The mean radius and mean inverse square radius of a valence electron in Hellmann's pseudopotential, for l = 0

One particle moves in the 3D continuum with H = −½∇² + V, where V = −1/r + 3 exp(−2r)/r. Its lowest state with angular momentum l = 0 is ψ, with energy E₀. Enclose the mean radius ⟨r⟩ and the mean inverse square radius ⟨1/r²⟩, using trial functions that are exp(−κr) times a polynomial of n terms. Bounds are rounded outwards. Widths are taken from the printed bounds; other table entries, intermediate steps and diagnostics use unrounded values.

The bound τ is rounded up, except where it multiplies another number. The table's energies E and the margin after “within” are rounded up too.

The core term is positive, so V ≥ −1/r, and the second l = 0 level is at least that Coulomb problem's, β = −1/8.

Take the radial trial function φ = (1 + 3r)g, with g = exp(−3r/4). Averages over the density g²r² are [rᵏ exp(−μr)] = (27/16)(k + 2)!/(3/2 + μ)^(k + 3). Hφ = hg, with h = −13/(4r) + 39/32 − 27r/32 + (3/r + 9) exp(−2r). The squared norm is 1 + 12 + 48 = 61, while [(1 + 3r)h] = −39/16 − 273/32 + 45/8 − 27/2 + 81/196 + 486/343 + 4374/2401 = −1167219/76832 ≈ −15.1918 and [h²] ≈ 3.86211. So E ≈ −0.24905, which before rounding leaves the variance σ² ≈ 0.0012892. By Temple and Eckart, φ's angle to ψ has tan θ ≤ τ = σ/(β − E) = 0.035905/0.12405 ≈ 0.290.

A small angle alone does not bound an unbounded A. But expanding ⟨ψ|A|φ⟩ about either state shows that their means differ by at most τ(Δ + Δ_ψ), where Δ and Δ_ψ are the standard deviations of A in φ and ψ. For A = r, φ has ⟨A⟩ = 194/61 ≈ 3.180 and ⟨A²⟩ = 752/61, so Δ = 1.488. The gap limits ψ's spread: Aψ's excited part has the energy ½⟨A′²⟩, so Δ_ψ² ≤ ⟨A′²⟩/(2(β − E)) ≤ 2.008². So ⟨A⟩ ≤ 3.180 + 0.2894×(1.488 + 2.008) < 4.193. From below, A ≥ 0 is enough (Weinhold): ⟨A⟩ ≥ ⟨ψ|A|φ⟩²/3.180 ≥ (3.180 − 0.2894×1.488)²/(3.180(1 + τ²)) ≈ 2.193.

For A = 1/r², whose variance diverges, Hardy's inequality for l = 0 gives A ≤ 8T. For l = 0, the kinetic energy T obeys T/2 − 1/r ≥ −1, so T ≤ 2(H + 1). The error δ = φ − ψ cos θ has ‖δ‖² ≤ τ²/(1 + τ²) = 0.07731 and, by Temple, ⟨δ|H − E₀|δ⟩ = E − E₀ ≤ σ²/(β − E) = 0.0104. So ⟨δ|T|δ⟩ ≤ 2(0.0104 + 0.0773×0.7510) ≈ 0.137. In φ, ⟨A⟩ = 117/488 ≈ 0.2398, and since √⟨A⟩ is a norm, cos θ √⟨A⟩ in ψ is within 1.05 of 0.4896. That gives [0.00, 2.56].

Each row takes the round κ with the least τ, in a range set by a numerical estimate of ⟨r⟩, with round coefficients up to n = 2 and Ritz vectors beyond, all evaluated in exact rationals. The times leave out the search:
n | κ | ms | E | σ | τ | ⟨r⟩ in φ | in ψ | ⟨1/r²⟩ in φ | in ψ
1 | 1/3 | 0.3 | −0.215277 | 0.370 | 4.10 | 4.500 | [0.0, 24.8] | 0.2222 | [0, 747]
2 | 3/4 | 1 | −0.249046 | 0.0359 | 0.290 | 3.180 | [2.19, 4.20] | 0.2398 | [0.00, 2.56]
3 | 1 | 2 | −0.249946 | 0.0254 | 0.204 | 2.863 | [2.27, 3.53] | 0.2768 | [0.00, 1.70]
4 | no smaller τ found | – | – | – | – | – | – | – | –
6 | 6/5 | 6 | −0.250623 | 0.0172 | 0.137 | 2.958 | [2.54, 3.43] | 0.2710 | [0.00, 1.08]
8 | 6/5 | 7 | −0.250640 | 0.000701 | 0.00558 | 2.961 | [2.945, 2.981] | 0.2710 | [0.249, 0.294]
12 | 7/5 | 170 | −0.250641 | 3.43×10⁻⁵ | 0.000273 | 2.9616 | [2.9607, 2.9625] | 0.2710 | [0.2699, 0.2721]

The last intervals are 0.061% and 0.81% of their middles wide. Finite differences (uncertified) give ⟨r⟩ = 2.962 and ⟨1/r²⟩ = 0.2710, and the rest of the spectrum from −0.0866, so β keeps 77% of the gap. The worked φ's true tan θ is 0.077, against 0.29. For ⟨r⟩, the true Δ_ψ is 1.40, against the last row's bound of 2.00.